Is there a gap in a four-state chain with the moves 02 ↔ 32, 11 ↔ 30 and 13 ↔ 21?

Each site of an infinite chain has the states |0⟩, |1⟩, |2⟩, |3⟩, and H = Σhᵢ, where hᵢ acts on 2 consecutive sites as P₁ + P₂ + P₃ + P₄, with orthogonal projectors on
P₁: 3|02⟩ − |32⟩
P₂: |11⟩ − |30⟩
P₃: |13⟩ + |21⟩
P₄: |33⟩
Bound Δ, the infimum of the positive spectrum over all finite defects and domain walls between zero-energy states.

All bounds are rounded outwards (lower ones down, upper ones up). The percentage width comes from the printed bounds.

Up to period 3, the repeating patterns on which no term acts are 0, 2, 01, 001, 012, 031 and 123.

Upper bounds. H maps a finite defect in such patterns only to other shapes and positions of it, and any positive level among these is at least Δ. A search of hundreds of defects for low levels gave these examples:
- …000 3123 000…, …000 31211 000…, …000 31131 000… and …000 33031 000… form a closed class, which stays in place. On it 2H = [[1,−1,0,0], [−1,2,1,0], [0,1,2,−1], [0,0,−1,3]]. Here the lowest level is at most 0.07613, a root of 8x⁴ − 32x³ + 40x² − 16x + 1.
- …000 1131 222…, …000 3031 222…, …000 1211 222…, …000 1230 222… and …000 1233 222… form a closed class, which stays in place. On it 10H = [[10,−5,5,0,0], [−5,5,0,0,0], [5,0,10,−5,0], [0,0,−5,14,−3], [0,0,0,−3,11]]. Here the lowest level is at most 0.07192, a root of 80x⁴ − 320x³ + 396x² − 152x + 9.
- …000 113 000… belongs to a closed class of 14 shapes, which stays in place. Here the lowest level is at most 0.0269250.

On 3 sites, h₁+h₂ splits the strings on which it acts into connected classes:
002 032 (and 6 more with this spectrum): [[9,−3], [−3,1]]/10, eigenvalues 0, 1
013 021 313 321 (and 1 more with this spectrum): [[5,5,0,0], [5,14,0,−3], [0,0,5,5], [0,−3,5,6]]/10, characteristic polynomial x(x − 1)(2x² − 4x + 1), eigenvalues 0, (2 − √2)/2, 1, (2 + √2)/2
033 (and 2 more with this spectrum): 1
102 132 212: [[9,−3,0], [−3,6,5], [0,5,5]]/10, characteristic polynomial x(20x² − 40x + 19), eigenvalues 0, (10 − √5)/10, (10 + √5)/10
112 302 332: [[5,−5,0], [−5,14,−3], [0,−3,11]]/10, characteristic polynomial (x − 1)(20x² − 40x + 9), eigenvalues (10 − √55)/10, 1, (10 + √55)/10
113 121 303 (and 1 more with this spectrum): [[2,1,−1], [1,1,0], [−1,0,1]]/2, eigenvalues 0, 1/2, 3/2
133 213 221: [[3,1,0], [1,2,1], [0,1,1]]/2, characteristic polynomial (x − 1)(4x² − 8x + 1), eigenvalues (2 − √3)/2, 1, (2 + √3)/2
311 330: [[1,−1], [−1,3]]/2, characteristic polynomial 2x² − 4x + 1, eigenvalues (2 − √2)/2, (2 + √2)/2
333: 2

Lower bounds. Let εₘ be the least nonzero level of m consecutive terms with open ends. Terms more than 1 apart commute, so their products are ≥ 0, and ‖h‖ ≤ 1. Squaring the block and adding its translates, as Knabe did, then gives Δ ≥ (mεₘ − 1)/(m − 1), which no length below makes positive. More flexibly, a semidefinite program makes Σᵢⱼhᵢhⱼ/(m − |i − j|) − γΣhᵢ/m + Y⊗1 − 1⊗Y ≥ 0 on the block, where Y acts on the excited states of m − 1 terms, within each class of strings that they connect. Over all translates Y cancels and only distant products are missing, so H² ≥ γH and Δ ≥ γ.
m | largest matrix | εₘ ≥ | in the class of | unknowns in Y | γ | seconds
2 | 4 | 0.1339 | 133 | 4 | fails (≈ −0.56) | 0.02
3 | 8 | 0.0483 | 0111 | 47 | fails (≈ −0.21) | 0.07
4 | 18 | 0.0263 | 11111 | 398 | fails (≈ −0.050) | 0.3
5 | 46 | 0.0263 | 111110 | 2923 | 0.0269249 | 7

What mattered at m = 5. Each version of that inequality is limited by a worst block state (uncertified), whose products at distance 0, 1, … add up to about the best γ, in units of its energy. With Y = 0 it has 7, 29, 39, 21, 4% of its energy on successive terms (averaged over degenerate states), whereas Y forces equal shares.
version | % of its energy in the leading parts of h | products by distance | γ
Y = 0 | P₂: 42, P₃: 36, P₁: 19, P₄: 3 | 1.000, −1.238, 0.030, 0.001, ≈0 | none
no products beyond distance 1 | P₂: 41, P₁: 33, P₃: 25, P₄: 1 | 1.000, −1.224 | none
full | P₂: 44, P₃: 36, P₁: 18, P₄: 2 | 1.0000, −1.0009, 0.0272, 0.0007, ≈0 | 0.0269249

So 0.0269249 ≤ Δ ≤ 0.0269250, a width of under 0.001% of the upper bound.